Entropy of multiple bonds with restricted valence on the square lattice

Each edge of the infinite square lattice has a bond order from 0 to 3, and the four orders at a vertex must sum to 3 or 4. All such assignments have weight 1. Bound κ = lim Z^(1/N), where Z sums these weights on a rectangle of N vertices, with the outgoing edges free. The entropy per vertex is ln κ.

Bounds are rounded outwards (lower ones down, upper ones up), and the gaps between them come from the printed numbers.

Let λₙ and μₙ be the growth factors of Z per row on an open strip and on a cylinder, with rows of n vertices. Building Z column by column instead uses a matrix S that is symmetric, because the weights are mirror symmetric. Rayleigh's principle for S, with half of a strip as trial vector, gives κ^(n−m) ≥ λₙ/λₘ for even m < n, and tr Sⁿ gives κⁿ ≤ μₙ for even n (Calkin–Wilf).

Each growth factor is the top eigenvalue of a transfer matrix T, in which a row stands for the n edges that lead to the next. Rows equivalent under spatial symmetry form one class. Entry (i, j) sums the weights of all rows of class j that can follow one of class i. Rows that are forbidden, or that nothing can follow, are left out.

With no vertices a row is one free edge, so λ₀ = 4.
Strip of 1, on 0, 1, 2, 3: T = [7 7 5 3; 7 5 3 1; 5 3 1 0; 3 1 0 0] maps (46, 37, 23, 11) to (729, 587, 364, 175), so 364/23 ≤ λ₁ ≤ 175/11. Numerically, λ₁ ≈ 15.852.
Strip of 2, on 00, 01, 02, 03, 11, 12, 13, 22, 23, 33: T = [13 24 16 8 13 20 12 9 12 5; 12 21 14 7 10 15 8 6 7 2; 8 14 10 6 6 8 5 2 2 0; 4 7 6 5 2 2 2 0 0 0; 13 20 12 4 9 12 4 5 4 1; 10 15 8 2 6 7 2 2 1 0; 6 8 5 2 2 2 1 0 0 0; 9 12 4 0 5 4 0 1 0 0; 6 7 2 0 2 1 0 0 0 0; 5 4 0 0 1 0 0 0 0 0] maps (39, 32, 20, 9, 29, 20, 10, 15, 8, 5) to (2820, 2309, 1444, 663, 2076, 1420, 716, 1055, 576, 352), so 1055/15 ≤ λ₂ ≤ 663/9. Numerically, λ₂ ≈ 71.942.
Cylinder of 2, joined both ways round, on 00, 01, 02, 03, 11, 12, 13, 22, 23, 33: T = [7 8 0 0 7 6 0 5 4 3; 4 7 3 0 3 5 2 2 3 1; 0 3 5 2 0 2 3 0 1 0; 0 0 2 3 0 0 1 0 0 0; 7 6 0 0 5 4 0 3 2 1; 3 5 2 0 2 3 1 1 1 0; 0 2 3 1 0 1 1 0 0 0; 5 4 0 0 3 2 0 1 0 0; 2 3 1 0 1 1 0 0 0 0; 3 2 0 0 1 0 0 0 0 0] maps (231, 149, 41, 5, 178, 98, 23, 108, 51, 49) to (5534, 3578, 978, 120, 4268, 2352, 547, 2589, 1226, 1169), so 547/23 ≤ μ₂ ≤ 1226/51. Numerically, μ₂ ≈ 23.979.

Each eigenvalue lies between a Rayleigh quotient and the largest ratio (Tv)ᵢ/vᵢ of a positive vector (Collatz–Wielandt), and what follows uses those enclosures unrounded, or the exact values. The table takes the best m, and gives the least gap so far in ln κ over the entropy, Δ ≈ 1.51 per vertex. The time at n = 5 includes finding μ₅.
n | m | κ ≥ | κ ≤ | gap/Δ | time
1 | 0 | 3.9631 | – | – | <0.01 s
2 | 0 | 4.2409 | 4.8969 | 9.5% | <0.01 s
3 | 2 | 4.4795 | – | 5.9% | <0.01 s
4 | 2 | 4.4938 | 4.5480 | 0.79% | <0.01 s
5 | 4 | 4.5075 | – | 0.59% | 0.01 s
6 | 4 | 4.5084 | 4.5174 | 0.13% | 0.05 s
7 | 6 | 4.5096 | – | 0.11% | 0.06 s
8 | 6 | 4.5097 | 4.5119 | 0.032% | 1 s
9 | 8 | 4.5099 | – | 0.029% | 2 s

Parity matters here: λ₂/λ₁ = 4.538 exceeds κ and μ₃^(1/3) = 4.428 is below κ.

Altogether 4.5099 ≤ κ ≤ 4.5119, so 1.50627 ≤ ln κ ≤ 1.50672. With activities exp(∓0.05/2) for state 3, μ₈ gives κ ≤ 4.5009 and κ ≤ 4.5231. By convexity, with κ ≥ 4.5099, its share ρ of the edges obeys 0.039 ≤ ρ ≤ 0.059.